Casimir bounds for Fe₃Co as a sulfide-bridged chain

Site 1 is Co²⁺ (s = 3/2); sites 2, 3 are Fe³⁺ (s = 5/2); site 4 is Fe²⁺ (s = 2). H = Σ J Sᵢ·Sⱼ over 3 bonds (model values, cm⁻¹):
J = 400 on 2–3
J = 200 on 3–4
J = 150 on 1–2
Bound E₀, the lowest of its 720 energies, by splitting H into solvable pieces.

Bounds are rounded outwards (lower ones down, upper ones up). Gaps, the slack and its shares come from the printed numbers.

If H is a sum of pieces, E₀ is at least the sum of their lowest eigenvalues. S(A) sums the spins on the sites A, so S(A)² = Σ s(s+1) + 2Σ Sᵢ·Sⱼ. Two such spins of sizes a and b, coupled to c (written a ⊗ b → c), have S(A)·S(B) = [c(c+1) − a(a+1) − b(b+1)]/2.

Minimizing each bond, E₀ ≥ −150×(3/2)×(5/2 + 1) − 400×(5/2)×(5/2 + 1) − 200×2×(5/2 + 1) = −5687.5. That would need S₃·S(2,4) = −8.75 − 7 = −15.75, below its minimum −13.75.

A star is a site with some of its neighbours. A linear program shares the couplings among stars:
  150 S₂·S(1,3) ≥ −150×(5/2)×(4 + 1) = −1875
  200 S₃·S(2,4) ≥ −200×(5/2)×(9/2 + 1) = −2750
  50 S₂·S₃ ≥ −50×(5/2)×(5/2 + 1) = −437.5
Pairs in several pieces get their full J: 200 + 150 + 50 = 400 on 2–3. So E₀ ≥ −1875 − 2750 − 437.5 = −5062.5.

Any state's mean energy bounds E₀ from above. A collinear state with 2, 4 down satisfies every bond and gives −2500 − 1000 − 562.5 = −4062.5. In a coupled state Sᵢ acts as gᵢS(A) (projection theorem), with g = 1 at first. Joining A to B adds the energy K times the product S(A)·S(B), where K = Σ J gᵢgⱼ over the bonds between them:
  Align S(1,3) to 4: g = 3/8 for s = 3/2 and 5/8 for s = 5/2.
  Align S(2,4) to 9/2: g = 4/9 for s = 2 and 5/9 for s = 5/2.
  S(1,3) with S(2,4), 4 ⊗ 9/2 → 1/2: product (0.75 − 20 − 24.75)/2 = −22, K = 150×(3/8)×(5/9) + 400×(5/9)×(5/8) + 200×(4/9)×(5/8) = 8125/36, energy −89375/18.
So E₀ ≤ −89375/18, with S = 1/2.

method | certified E₀ | relative gap to −4987.6
3 bonds | ≥ −5687.5 | 14%
+ 2 stars | ≥ −5062.5 | 1.5%
+ mixtures of S(A)², S(B)², S(A)·S(B) (<0.1 s) | ≥ −5062.5 | 1.5%
SDP, ⟨O†O⟩ ≥ 0 for O linear in the spins (6 moments, <0.1 s) | ≥ −5808.4 | 16%
SDP, O quadratic (27 moments, <0.1 s) | ≥ −4988.7 | 0.022%
collinear | ≤ −4062.5 | 19%
coupled | ≤ −4965.2 | 0.45%
diagonalization (blocks ≤ 17, <0.1 s) | −4987.7 to −4987.6 | 0

Uncertified ⟨Sᵢ·Sⱼ⟩ in the ground state (coupled state in brackets): −4.61 (−4.58) on 1–2, −7.80 (−7.64) on 2–3, −5.88 (−6.11) on 3–4. The last split's slack, −4987.6 + 5062.5 = 74.9, divides among its pieces by how far their means in that state (from unrounded correlations) exceed their minima:
piece | mean | minimum | share
50 S₂·S₃ | −390 | −437.5 | 63%
150 S₂·S(1,3) | −1861 | −1875 | 19%
200 S₃·S(2,4) | −2736.5 | −2750 | 18%

Diagonalization finds S = 1/2 for the ground state. It puts other total spins, led by 3/2, above −4835.6, so at least 152 cm⁻¹ higher.